A relativistic kinetic energy with a linear-plus-quadratic potential on the line

(a) A particle on the line has H = √(p² + M²) + V with M = 0 and V = 9x² + |x|/4 (ħ = c = 1). Enclose its lowest energy E₀ among odd states.
(b) As in (a), with V = 9x² + |x|/2.
(c) As in (a), with V = 9x² + 9|x|.

Bounds are rounded outwards (lower ones down, upper ones up), and Kato's constant is rounded down. Gaps and percentages come from the rounded numbers as printed.

(a) Writing ψ = xf(|x|) makes f a radial function in 3 dimensions, on which |p| acts as it does there. As e^(−t|p|) preserves positivity, Barta's |p| ≥ (|p|φ)/φ holds for φ > 0. On the Poisson kernel b(b² + x²)^(−2), and on its integral over b, |p| acts as −∂/∂b. Take x > 0, since all terms are even.

Kato's inequality has the constant 2/π > 5/8 here, so |p| ≥ (5/8)/x. With U = V + (5/8)/x,
  x(U − 147/50) = 9x³ + x²/4 − 147x/50 + 5/8 = 9x(x − 3/10)² + (45/8)(x − 1/3)² + x²/40 ≥ 0
so E₀ ≥ 147/50 = 2.94.

φ = (1/9 + x²)^(−1) gives |p| ≥ (2/3)/(1/9 + x²). With U = V + (2/3)/(1/9 + x²),
  (9x² + 1)(U − 79/20) = 81x⁴ + 9x³/4 − 531x²/20 + x/4 + 41/20 = (x − 2/5)²(81x² + 525x/8 + 205/16) + 57x³/40 + 71x²/400 ≥ 0
so E₀ ≥ 79/20 = 3.95.

φ = (9/25 + x²)^(−2) gives |p| ≥ (9/5 − 5x²/3)/(9/25 + x²). With U = V + (9/5 − 5x²/3)/(9/25 + x²),
  (25x² + 9)(U − 89/20) = 225x⁴ + 25x³/4 − 863x²/12 + 9x/4 + 99/20 = x(x − 2/5)²(225x + 745/4) + (493/12)(x − 57/170)² + 2253/6800 ≥ 0
so E₀ ≥ 89/20 = 4.45.

Upper bound. The state f = e^(−a²x²/2) has ⟨H⟩ = 2a/√π + 27/(2a²) + 1/(2√π·a). That is least near a = 2.91, and a = 3 gives E₀ ≤ 6/√π + 3/2 + 1/(6√π) = 3/2 + 37/(6√π) < 4.98.

So 4.45 ≤ E₀ ≤ 4.98, a gap of 11% of the height above M + min V (4.96). Numerically (uncertified) E₀ ≈ 4.960. On the same scale the lower bounds 2.94, 3.95 and 4.45 miss it by 41%, 20% and 10%, and the upper by 0.40%.

(b) Kato's inequality has the constant 2/π > 5/8 here, so |p| ≥ (5/8)/x. With U = V + (5/8)/x,
  x(U − 3) = 9x³ + x²/2 − 3x + 5/8 = (x − 1/3)²(9x + 9/2) + 2(x − 1/4)² ≥ 0
so E₀ ≥ 3.

φ = (1/9 + x²)^(−1) gives |p| ≥ (2/3)/(1/9 + x²). With U = V + (2/3)/(1/9 + x²),
  (9x² + 1)(U − 65/16) = 81x⁴ + 9x³/2 − 441x²/16 + x/2 + 31/16 = (x − 3/8)²(81x² + 261x/4 + 383/64) + 4(x − 67/128)² ≥ 0
so E₀ ≥ 65/16 > 4.06.

φ = (9/25 + x²)^(−2) gives |p| ≥ (9/5 − 5x²/3)/(9/25 + x²). With U = V + (9/5 − 5x²/3)/(9/25 + x²),
  (25x² + 9)(U − 73/16) = 225x⁴ + 25x³/2 − 3587x²/48 + 9x/2 + 63/16 = (x − 3/8)²(225x² + 725x/4 + 28) + 301x²/192 + 3x/256 ≥ 0
so E₀ ≥ 73/16 > 4.56.

Upper bound. The state f = e^(−a²x²/2) has ⟨H⟩ = 2a/√π + 27/(2a²) + 1/(√π·a). That is least near a = 2.94, and a = 3 gives E₀ ≤ 6/√π + 3/2 + 1/(3√π) = 3/2 + 19/(3√π) < 5.08.

So 4.56 ≤ E₀ ≤ 5.08, a gap of 10% of the height above M + min V (5.06). Numerically (uncertified) E₀ ≈ 5.055. On the same scale the lower bounds 3.00, 4.06 and 4.56 miss it by 41%, 20% and 9.8%, and the upper by 0.49%.

(c) Kato's inequality has the constant 2/π > 5/8 here, so |p| ≥ (5/8)/x. With U = V + (5/8)/x,
  x(U − 131/25) = 9x³ + 9x² − 131x/25 + 5/8 = 9x(x − 1/5)² + (63/5)(x − 2/9)² + 1/360 ≥ 0
so E₀ ≥ 131/25 = 5.24.

φ = (9/100 + x²)^(−1) gives |p| ≥ (3/5)/(9/100 + x²). With U = V + (3/5)/(9/100 + x²),
  (100x² + 9)(U − 20/3) = 900x⁴ + 900x³ − 1757x²/3 + 81x = x(x − 1/4)²(900x + 1296) + 54x³ + 73x²/12 ≥ 0
so E₀ ≥ 20/3 > 6.66.

φ = (4/25 + x²)^(−2) gives |p| ≥ (6/5 − 5x²/2)/(4/25 + x²). With U = V + (6/5 − 5x²/2)/(4/25 + x²),
  (25x² + 4)(U − 184/25) = 225x⁴ + 225x³ − 421x²/2 + 36x + 14/25 = x(x − 1/3)²(225x + 375) + (29/2)(x − 17/87)² + 83/13050 ≥ 0
so E₀ ≥ 184/25 = 7.36.

Upper bound. The state f = e^(−a²x²/2) has ⟨H⟩ = 2a/√π + 27/(2a²) + 18/(√π·a). That is least near a = 3.89, and a = 4 gives E₀ ≤ 8/√π + 27/32 + 9/(2√π) = 27/32 + 25/(2√π) < 7.90.

So 7.36 ≤ E₀ ≤ 7.90, a gap of 6.9% of the height above M + min V (7.84). Numerically (uncertified) E₀ ≈ 7.839. On the same scale the lower bounds 5.24, 6.66 and 7.36 miss it by 33%, 15% and 6.1%, and the upper by 0.78%.